A ±J spin glass on the simple cubic lattice, repeating every 27 sites

The infinite simple cubic lattice consists of the integer points (x, y, z), with metric R² = x² + y² + z². Spins σ = ±1 have H = −Σ J σσ′, with bonds on the pairs at R² = 1. The couplings have periods (3,0,0), (0,3,0) and (0,0,3). A cell's sites are a (0,0,0), b (1,0,0), c (2,0,0), d (0,1,0), e (1,1,0), f (2,1,0), g (0,2,0), h (1,2,0), i (2,2,0), j (0,0,1), k (1,0,1), l (2,0,1), m (0,1,1), n (1,1,1), o (2,1,1), p (0,2,1), q (1,2,1), r (2,2,1), s (0,0,2), t (1,0,2), u (2,0,2), v (0,1,2), w (1,1,2), x (2,1,2), y (0,2,2), z (1,2,2), A (2,2,2). Two letters name a bond, which may cross into the next cell. Unless listed, J = 1.

Sample 1: J = −1 on ab, be, bk, bt, cl, dg, fx, gi, ir, jk, kq, mp, pq, qz, rA, ux.
Sample 2: J = −1 on bc, bt, fx, gi, jp, js, mo, mv, pq, qz, rA, st, tu, vy.
Sample 3: J = −1 on bc, de, fo, gp, ir, jm, jp, kt, lu, mp, pq, rA, vw, yA, zA.
Sample 4: J = −1 on ac, aj, as, df, eh, en, gp, iA, jp, kn, mo, mv, pr, py, sv, tu, tz, uA, vw, yA.

Bound each sample's ground-state energy per cell, E₀, over all configurations of the infinite lattice.

Per cell, E = −S + 2W, where S is the sum of the strengths |J|, and W is that sum over the broken (positive) terms. A loop with a negative product of J is frustrated: it must break a bond. If such loops are weighted so that those through each term add to at most its strength, their total weight is at most W. Those tried here repeat no letter, and loops must close in the infinite lattice.

Sample 1 has S = 81. Its shortest candidates have 4 terms (abhg, abkj, acig, aclj, bcfe, bcut, bhzt, cfol, dehg, dfxv, dgyv, efxw, fiAx, firo, ghqp, giAy, hirq, jknm, jkqp, jkts, klrq, loxu, lrAu, morp, mpyv, nqzw, orAx, prAy, suxv, tuxw), and the best weights give W ≥ 25/2. Breaking ac, bt, cf, fx, gh, jk, nq, ux in every cell and gy, ir, lr, mp, or, qr, rA, vy, yA in 1/2 of the cells would pay for these, but gives ajlcus no break. Allowing up to 6 terms (328 candidates) gives 14.
The certificate puts weight 1 on aclj, bhzt, dgyv, efxw, firo, ghqp, jknm, klrq, loxu, nqzw, adfcig, abcuts, jprAus, mpyAxv. So E₀ ≥ −81 + 2·14 = −53.
Setting σ = +1 only on b breaks bc, bh, cl, dg, fx, gi, ir, jk, kq, mp, pq, qz, rA, ux, so W = 14 and E₀ = −53. The shortest loops proved 89% of W. A ground state can break terms with spare strength only at zero density, and here these are be, bk, de, dm, eh, en, hi, iA, kt, mo, no, sv, sy, tw, vw, yz, zA.

Sample 2 has S = 81. Its shortest candidates have 4 terms (acig, agpj, bcfe, bcih, bclk, bcut, bewt, bhzt, cfxu, dfig, dfom, dfxv, dgyv, efxw, fiAx, ghqp, giAy, girp, jlom, jlrp, jlus, klut, kqzt, lrAu, mnqp, mnwv, morp, nqzw, orAx, prAy, stwv, stzy, tuAz, tuxw, vwzy, vxAy), and the best weights give W ≥ 12. Breaking bc, fx, gi, jp, lu, mo, nw, pq, rA, tw, tz, vy in every cell would pay for these, but gives agpysj no break. Allowing up to 6 terms (316 candidates) gives 13.
The certificate puts weight 1 on acig, bewt, bclk, cfxu, dgyv, dfom, jlus, mnwv, prAy, stzy, abhgpj, jknqpm, orqzAx. So E₀ ≥ −81 + 2·13 = −55.
Setting σ = +1 only on p, s, u, v, w, x, y, z, A, and reversing all spins with each step of (0,0,3), breaks bc, fx, gi, gp, lu, mo, mp, nw, ox, pr, tw, tz, vy, so W = 13 and E₀ = −55. The shortest loops proved 92% of W. Strength is spare on ad, as, de, ef, eh, en, fi, hi, hq, hz, ir, iA, kq, kt, lo, lr, no, sv, tu, uA, vx, wx, wz.

Sample 3 has S = 81. Its shortest candidates have 4 terms (abed, admj, bcfe, bcih, bclk, bcut, cfol, cirl, dehg, denm, dfom, efon, giAy, hiAz, hirq, jknm, jkts, jlom, jlrp, jlus, jmvs, jpys, knwt, kqzt, loxu, mnwv, morp, mpyv, orAx, pqzy, stwv, suAy, tuAz, vwzy, vxAy, wxAz), and the best weights give W ≥ 25/2. Breaking bc, de, fo, ir, jm, kt, py, vw, yA, zA in every cell and jl, lu, or, ox, pr in 1/2 of the cells would pay for these, but gives aclusj only 1/2 of a break. Allowing up to 6 terms (324 candidates) gives 13.
The certificate puts weight 1 on admj, bcut, dehg, efon, giAy, hirq, kqzt, loxu, morp, stwv, wxAz, jlrAus, mnqpyv. So E₀ ≥ −81 + 2·13 = −55.
Setting σ = +1 only on p, A breaks bc, de, fo, ir, iA, jm, kt, lu, pr, py, uA, vw, xA, so W = 13 and E₀ = −55. The shortest loops proved 96% of W.

Sample 4 has S = 81. Its shortest candidates have 4 terms (abkj, abts, acig, admj, agpj, agys, bcut, bhzt, dehg, denm, dewv, dfig, dfxv, dgpm, efih, efon, ehzw, fiAx, ghqp, hiAz, jknm, jkqp, jlom, klon, klut, knwt, kqzt, lrAu, pqzy, prAy, stzy, suxv, tuAz, tuxw, vwzy, vxAy), and the best weights give W ≥ 27/2. Allowing up to 6 terms (330 candidates) gives 16.
The certificate puts weight 1 on admj; 1/2 on agys, abts, acig, bcut, dfxv, dfig, ehzw, ghqp, hiAz, jkqp, kqzt, klon, stzy, tuxw, vxAy, abkjlc, benwtk, bcfihe, cfonkl, ciArlu, dewvyg, defxwv, eforqn, ghqnmp, jprAus, jlomvs, lroxAu, mnwzyp, moxusv, prqzAy. So E₀ ≥ −81 + 2·16 = −49.
Setting σ = −1 only on h, i, j, m, n, o, p, q, r, s, and reversing all spins with each step of (3,0,0) or (0,3,0), breaks ag, dm, fi, fo, gh, hz, jk, lo, nw, ox, qz, rA, st, tu, vw, vx, so W = 16 and E₀ = −49. The shortest loops proved 84% of W. Strength is spare on bh, ir.

All this took 4 s.